Lehmann's and Ritz's bounds from two functions for a quartic-plus-sextic potential in four dimensions

A particle in four dimensions has H = −∇² + V with V = r⁶/20 + r⁴/4 (ħ²/2m = 1). E₀ < E₁ < … are its levels among radial states. Enclose E₀ and E₁ with 2 × 2 matrices.

Bounds, including those on roots, are rounded outwards (lower ones down, upper ones up). Percentage gaps come from the rounded numbers as printed.

Here ∇²ψ = ψ″ + 3ψ′/r, with weight r³.

The harmonic potential V₀ = 4r² has levels eₙ = 2(4n + 4). Since
  V − V₀ + 71/8 = r⁶/20 + r⁴/4 − 4r² + 71/8 = (r² − 4)²(r²/20 + 7/60) + (8/15)(r² − 29/8)² ≥ 0
min–max gives E₂ ≥ 24 − 71/8 = 121/8.

Put K = H − 121/8, and take χ₁ = φ = e^(−r²) and χ₂ = r²φ. Then Kχ₁ = (r⁶/20 + r⁴/4 − 4r² − 57/8)φ and Kχ₂ = (r⁸/20 + r⁶/4 − 4r⁴ + 7r²/8 − 8)φ. Averaging over the normalized φ², ⟨rⁿ⁺²⟩/⟨rⁿ⟩ = (n + 4)/4, so ⟨r²⟩ = 1, ⟨r⁴⟩ = 3/2, ⟨r⁶⟩ = 3, ⟨r⁸⟩ = 15/2, ⟨r¹⁰⟩ = 45/2, ⟨r¹²⟩ = 315/4, ⟨r¹⁴⟩ = 315 and ⟨r¹⁶⟩ = 2835/2. Then
  A₁₁ = (χ₁, Kχ₁) = ⟨r⁶/20 + r⁴/4 − 4r² − 57/8⟩ = 3/20 + 3/8 − 4 − 57/8 = −53/5
  A₁₂ = (χ₁, Kχ₂) = ⟨r⁸/20 + r⁶/4 − 4r⁴ + 7r²/8 − 8⟩ = 3/8 + 3/4 − 6 + 7/8 − 8 = −12
  A₂₂ = (χ₂, Kχ₂) = ⟨r¹⁰/20 + r⁸/4 − 4r⁶ + 7r⁴/8 − 8r²⟩ = 9/8 + 15/8 − 12 + 21/16 − 8 = −251/16
  B₁₁ = (Kχ₁, Kχ₁) = ⟨r¹²/400 + r¹⁰/40 − 27r⁸/80 − 217r⁶/80 + 199r⁴/16 + 57r² + 3249/64⟩ = 63/320 + 9/16 − 81/32 − 651/80 + 597/32 + 57 + 3249/64 = 9321/80
  B₁₂ = (Kχ₁, Kχ₂) = ⟨r¹⁴/400 + r¹²/40 − 27r¹⁰/80 − 37r⁸/16 + 1123r⁶/80 + 23r⁴ + 1649r²/64 + 57⟩ = 63/80 + 63/32 − 243/32 − 555/32 + 3369/80 + 69/2 + 1649/64 + 57 = 43903/320
  B₂₂ = (Kχ₂, Kχ₂) = ⟨r¹⁶/400 + r¹⁴/40 − 27r¹²/80 − 153r¹⁰/80 + 1251r⁸/80 − 11r⁶ + 4145r⁴/64 − 14r² + 64⟩ = 567/160 + 63/8 − 1701/64 − 1377/32 + 3753/32 − 33 + 12435/128 − 14 + 64 = 110873/640
and the overlaps are S = [[1, 1], [1, 3/2]]. A is negative definite, with determinant 1783/80.

Write E = 121/8 − s. Ritz's det(A + sS) = 0 is 40s² − 607s + 1783 = 0, with roots of at least 11.1923 and 3.9826. Lehmann's det(B + sA) = 0 is 2282240s² − 38031248s + 139421057 = 0, with roots of at most 11.2187 and 5.4454. The latter is Ritz's method for 1/K on the vectors Kχ, and gives lower bounds on E₀ and E₁, since K has no third negative level.

So 3.9063 ≤ E₀ ≤ 3.9327 and 9.6796 ≤ E₁ ≤ 11.1424, gaps of 0.40% and 22% of the numerical spacing. The uncertified numerical values are 3.92215 and 10.55538.